Sums of squares for the transverse-field Ising comb

Each cell n ∈ ℤ has two spins ½, with Pauli matrices (Xₙ, Yₙ, Zₙ) and (X′ₙ, Y′ₙ, Z′ₙ), and

H = Σₙ [−XₙXₙ₊₁ − 0.75 XₙX′ₙ − Zₙ − Z′ₙ].

Bound the ground-state energy per cell, e, by writing H as a constant plus squares.

Bounds are rounded outwards (lower ones down, upper ones up). Gaps come from the printed numbers, unless stated otherwise.

Term by term, e ≥ −3.75. Anticommuting terms do better: (−X₁X₂ − Z₁)² = 2 and (−0.75X₁X′₁ − Z′₁)² = 1.5625, so e ≥ −√2 − 1.25 ≥ −2.665.

A square A†A has a nonnegative mean, and a Pauli string's lies in [−1, 1]. Write ≃ for equality once summed over translates.
A = 5 − 12X₂X′₂ − 10iX₂Y′₂ + X₁X₂ + X₂X₃ has A†A = 271 − 240Z′₂ − 120X₂X′₂ − 24X′₂X₃ + 10X₁X₂ + 10X₂X₃ − 24X₁X′₂ + 2X₁X₃ ≃ 271 − 240Z′₁ − 120X₁X′₁ − 24X′₁X₂ + 20X₁X₂ − 24X₁X′₂ + 2X₁X₃.
B = 7 − 3Z₂ − X₂X′₂ − 6X₁X₂ − 3iY₁X₂ has B†B = 104 − 36Z₁ − 42Z₂ − 14X₂X′₂ − 84X₁X₂ − 18Y₁Y₂ + 12X₁X′₂ ≃ 104 − 78Z₁ − 14X₁X′₁ − 84X₁X₂ − 18Y₁Y₂ + 12X₁X′₂.
C = 8 − 5Z₂ − 2X₂X′₂ + 2Y₁Y₂ − 5X₂X₃ has C†C = 122 − 80Z₂ − 32X₂X′₂ + 20X′₂X₃ + 32Y₁Y₂ − 80X₂X₃ ≃ 122 − 80Z₁ − 32X₁X′₁ + 20X′₁X₂ − 80X₁X₂ + 32Y₁Y₂.
The summand of H is then ≃ 0.00408 A†A + 0.0081 B†B + 0.0046 C†C − 2.50928 − 0.0002 Z₁ − 0.0208 Z′₁ + 0.0002 X₁X′₁ + 0.00592 X′₁X₂ − 0.0332 X₁X₂ − 0.0014 Y₁Y₂ + 0.00072 X₁X′₂ − 0.00816 X₁X₃, so e ≥ −2.57988, after subtracting the sizes of the leftover strings.

Matrix-product states of bond dimension χ give e ≤ −2.475 (χ = 2 to 32). From its unrounded means, the best has ⟨A†A⟩ = 2.2, ⟨B†B⟩ = 2.0 and ⟨C†C⟩ = 12. With their weights these contribute 0.009 + 0.016 + 0.055 = 0.080 to its excess of about 0.105 over −2.57988, and the leftover strings the rest. The best product state found has −2.4535, which puts the correlation energy at about 0.0215. Gaps to −2.475 below are fractions of that.

A semidefinite program finds the best squares built from all strings, of limited length, in a window of sites (ordered 1, 1′, 2, …), with leftover terms of H bounded by their size:

most factors | most sites spanned | window | strings | e ≥ | gap | time
1 | 1 | 4 | 13 | −2.617 | 660% | 0.02 s
1 | 1 | 12 | 37 | −2.536 | 284% | 0.03 s
2 | 2 | 4 | 40 | −2.589 | 530% | 0.02 s
2 | 2 | 10 | 112 | −2.512 | 172% | 0.2 s
2 | 3 | 6 | 100 | −2.519 | 205% | 0.1 s
3 | 3 | 4 | 112 | −2.589 | 530% | 0.08 s
3 | 3 | 6 | 208 | −2.519 | 205% | 0.8 s
2 | 3 | 10 | 184 | −2.492 | 79% | 1 s
3 | 4 | 6 | 397 | −2.519 | 205% | 4 s

So −2.492 ≤ e ≤ −2.475. The lower bound comes from the row (2, 3, 10), by a separate certificate that is not printed. The row (2, 2, 10) falls from −2.512 to −2.515 when the squares may not use Xₙ anywhere, −2.514 without X′ₙZₙ₊₁, −2.513 without Yₙ and −2.513 without ZₙX′ₙ. Dropping XₙZ′ₙ, YₙZ′ₙ, ZₙY′ₙ or XₙX′ₙ alone widens its unrounded gap by under 1%. Other strings, which it uses no more than these, were not tested.

uncertified mean | best row's optimum | trial state
XₙXₙ₊₁ | 0.745 | 0.774
XₙX′ₙ | 0.500 | 0.513
Zₙ | 0.521 | 0.475
Z′ₙ | 0.851 | 0.841
X′ₙXₙ₊₁ | 0.441 | 0.465
YₙYₙ₊₁ | −0.150 | −0.091
XₙX′ₙ₊₁ | 0.446 | 0.465
XₙXₙ₊₂ | 0.714 | 0.742